¹¹⁸Pr in the d5/2–g7/2 shell model with pairing and quadrupole forces

¹¹⁸Pr is modelled as nine protons and nine neutrons outside an inert ¹⁰⁰Sn core, in the finite basis of the orbits 1d5/2 and 0g7/2 at ε = 0 and 0.2 MeV. They interact only through isovector pairing of time-reversed states, with G = 0.2 MeV (so that a J = 0 pair in one orbit gains (j + ½)G), and the force −0.04 MeV·(r₁r₂/b²)² P₂(cos θ₁₂) between distinct nucleons, for oscillator orbitals of length b. Bound the ground-state energy E, the lowest of 289,066 levels.

Bounds are rounded outwards (lower ones down, upper ones up). Gaps come from the printed numbers.

Diagonal elements of the interaction V, in MeV:
d5/2–d5/2, J = 0…5: −0.88, −0.18, −0.03, 0.11, 0.14, −0.10
d5/2–g7/2, J = 1…6: −0.25, −0.11, 0.02, 0.15, 0.11, −0.13 (T = 0) and −0.24, −0.12, 0.05, 0.12, 0.13, −0.10 (T = 1)
g7/2–g7/2, J = 0…7: −1.09, −0.23, −0.13, −0.01, 0.10, 0.15, 0.10, −0.13
Between J = 0 pairs in d5/2, g7/2, V ≈ [−0.88, −0.72; −0.72, −1.09].

Average over all determinants of protons (d5/2)⁶ (g7/2)³, neutrons (d5/2)⁶ (g7/2)³. Pair counts times means of the unrounded V, isospin 0 then 1, are 21·(−0.0395) + 45·0.0153 for d5/2–d5/2, 18·(−0.0034) + 54·0.0034 for d5/2–g7/2 and 5.0625·(−0.0320) + 9.9375·0.0126 for g7/2–g7/2. With Σε = 1.2, this centroid gives E ≤ 1.15.

H is the sum over 153 pairs of V + (ε₁ + ε₂)/17, whose lowest eigenvalues, with their (J, T), are at least −1.694 (0, 1), −0.292 (1, 0), −0.248 (0, 1), −0.233 (1, 1), −0.217 (1, 0), −0.198 (2, 1), −0.123 (1, 0) and −0.119 (5, 0). So E ≥ 153·(−1.694) ≥ −259.19. By Yang's bound one pair state holds at most 18·12/(2·28) = 27/7 pairs, so filling the multiplets gives E ≥ (81/7)·(−1.694) + (81/7)·(−0.292) + (81/7)·(−0.248) + (243/7)·(−0.233) + (81/7)·(−0.217) + (405/7)·(−0.198) + (81/7)·(−0.123) + (18/7)·(−0.119) ≥ −49.64.

Minimizing ⟨H⟩ over two-body density matrices that obey necessary conditions gives a lower bound. Coupled to good angular momentum, the matrix has 43 entries. D, Q and G require ⟨O†O⟩ ≥ 0 for O = aa, a†a† and a†a, and T1 and T2 require ⟨O†O + OO†⟩ ≥ 0 for a†a†a† and a†a†a, in blocks labelled by the rank and isospin of O. Where a row's optimum clearly violates a block not yet imposed, one is named.
conditions | blocks, largest size | E ≥ | gap | violated eigenvalue | time
D | 14, 3 | −259.08 | 3861% | G(1, 0): −10 | 20 ms
DQ | 28, 3 | −74.74 | 1055% | G(1, 0): −2.9 | 40 ms
DG | 30, 4 | −11.60 | 94% | Q(5, 0): −0.17 | 50 ms
DQG | 44, 4 | −9.58 | 63% | T2(7/2, 1/2): −0.22 | 70 ms
+T1 | 63, 17 | −9.39 | 60% | T2(5/2, 1/2): −0.16 | 0.2 s
+T2 | 84, 49 | −6.37 | 14% | – | 1 s
From above, Hartree–Fock (0.2 s) gives −2.75 and diagonalization (289,066 states, 40 s) gives −5.42. So −6.37 ≤ E ≤ −5.42 MeV, with the lower bound from the +T2 row, whose own certificate isn't printed. Gaps to that upper bound are shares of 6.57 MeV, the trial state's gain below the centroid.

In the trial state, the DQG certificate's squares make up its gap of 4.16 MeV (Q 57%, G 43%). Of its 16 G blocks, these matter most. Listed, from unrounded values, are the lowest eigenvalue at the DQ optimum, the MeV lost if the block is dropped, its squares' value in the trial state, and the main transitions in its leading square.
block | eigenvalue | loss | value | transitions
(0, 1) | 1.37 | 2.1 | 0.33 | 60% g7/2→g7/2, 40% d5/2→d5/2
(3, 0) | −2.94 | 1.9 | 0.20 | 79% g7/2→g7/2, 18% d5/2→d5/2
(1, 0) | −2.94 | 1.6 | 0.05 | 53% g7/2→g7/2, 40% d5/2→d5/2
(1, 1) | −0.74 | 0.61 | 0.85 | 52% g7/2→d5/2, 21% g7/2→g7/2, 15% d5/2→g7/2
(5, 0) | −2.94 | 0.49 | 0.15 | 100% d5/2→d5/2
(6, 0) | −2.84 | 0.24 | 0.06 | 50% d5/2→g7/2, 50% g7/2→d5/2
(2, 0) | −2.84 | 0.22 | 0.07 | 50% d5/2→g7/2, 50% g7/2→d5/2
(7, 0) | −2.94 | 0.19 | 0.06 | 100% g7/2→g7/2

The orbits' occupations (uncertified), and the number of pairs in the fullest J = 0 isotriplet, with I the total spin:
optimum | d5/2 | g7/2 | pairs | ⟨I²⟩
DQ | 7.88 | 10.12 | 45.85 | −1029.4
DQG | 7.71 | 10.29 | 5.02 | 0.0
+T1 | 7.83 | 10.17 | 5.12 | 0.0
+T2 | 8.30 | 9.70 | 4.14 | 3.1
Hartree–Fock | 8.30 | 9.70 | 2.00 | 40.8
diagonalization | 8.16 | 9.84 | 4.33 | 0

With ⟨H⟩ ≤ −5.42 added, the last rung proves that the lowest state has, on average, 5.88 to 10.38 nucleons in d5/2 and 7.62 to 12.12 in g7/2. So d5/2 holds at least 1.62 fewer than the 12 of simple filling.